Two bosons in a one-dimensional trap with a point barrier

Two identical bosons A of mass 1 move on a continuous line, each in a harmonic trap with ħ = ω = 1, at whose centre sits a fixed point barrier B. Pairs repel by gδ(x − x′), with g(AA) = 1 and g(AB) = 2. E is the lowest level of odd parity.

Bounds are rounded outwards (lower ones down, upper ones up). Gaps come from the printed numbers.

In mass-scaled coordinates this is a plane oscillator, where a pair of reduced mass μ makes a δ line of strength γ = g√μ: 1√(1/2) = 0.70711 for AA and 2√1 = 2.0000 for AB. Each ordering fills a wedge of angle φ, with cos²φ = (1/2) × 1/1² = 1/2 (45.00°) for AAB and φ = 90° for ABA. Free levels are 2, 4, 4, 6, 6, 6, 8, 8, …, and hard cores on all three pairs give 1 + 180°/45.00° in AAB, so 2 ≤ E ≤ 5.

In the free state with (1, 0) quanta along and across AA, √π V = 0.70711 + 2 × 2.0000 × 1/2 ≈ 2.707, so first order estimates 2 + 2.707/√π = 3.527.

Weinstein weakens each line by letting it act on only n Hermite modes. With G their free resolvent, each negative eigenvalue of 1/γ + G(ε) is a level lifted above ε. Take ε = 2.97 and the mode x exp(−x²/2), which leaves 1.47 for the motion across. On one line G = Γ(−0.485)/2Γ(0.015) = −0.026855. Between lines whose directions differ by θ, √π G = Σⱼ C(2j, j) 4⁻ʲ cos²ʲ⁻¹θ (cos²θ − 2j sin²θ)/(2j + 2 − ε):
AA and AB, θ = 45.00°: √(1/2) × [−1/0.97 − (1/4)/1.03 − (9/32)/3.03 − (25/128)/5.03 − (245/2048)/7.03 + …], so the whole series gives G = −0.573114
AB and the other AB, θ = 180° − 90.00°: G = 0 at a right angle.
On AA and the normalized sum of the AB modes (whose coupling to AA gains √2), 1/γ + G = [[1.414214 − 0.026855, −0.810506], [−0.810506, 0.500000 − 0.026855 + 0]], with eigenvalues −0.00027 and 1.86. Of one free level under 2.97, none can stay, so E ≥ 2.97. At 3.02, [[1.432, −0.790], [−0.790, 0.518]] lifts zero of one, too few.

Rayleigh–Ritz with polynomials in each wedge's polar coordinates gives upper bounds. Gaps are relative to the shift from 2, about 1.01.
n | trial functions | lower | upper | gap | time
1 | 4 | 2.97 | 3.20 | 23% | 90 ms
2 | 12 | 3.0088 | 3.0130 | 0.42% | 90 ms
4 | 40 | 3.01140 | 3.01172 | 0.032% | 0.11 s
8 | 84 | 3.011675 | 3.011718 | 0.0043% | 0.15 s
16 | 180 | 3.0117107 | 3.0117172 | 0.00064% | 0.29 s
32 | 288 | 3.0117160 | 3.0117172 | 0.00012% | 0.69 s
So 3.0117160 ≤ E ≤ 3.0117172. Eight modes give 2.583 without AA (whose trial ⟨V⟩ is 0.337) and 2.306 without AB (whose trial ⟨V⟩ is 0.335).

The same methods enclose the other low levels of this symmetry.
level | free | bounds (lower at n = 8) | all cores hard
second | 4 | [4.555229, 4.555232] | 1 + 360°/90.00° ≈ 5.000 in ABA
third | 4 | [4.91727, 4.91742] | 3 + 180°/45.00° ≈ 7.000 in AAB
fourth | 6 | [6.491069, 6.491075] | 3 + 360°/90.00° ≈ 7.000 in ABA
fifth | 6 | [6.741667, 6.741673] | 5 + 180°/45.00° ≈ 9.000 in AAB
sixth | 6 | [6.84928, 6.84963] | 1 + 360°/45.00° ≈ 9.000 in AAB

Scaling all couplings:
g(AA), g(AB) | lower at n = 16 | upper
0.1, 0.2 | 2.1454269 | 2.1454271
0.5, 1 | 2.6087622 | 2.6087643
2, 4 | 3.519876 | 3.519888
10, 20 | 4.5509092 | 4.5509120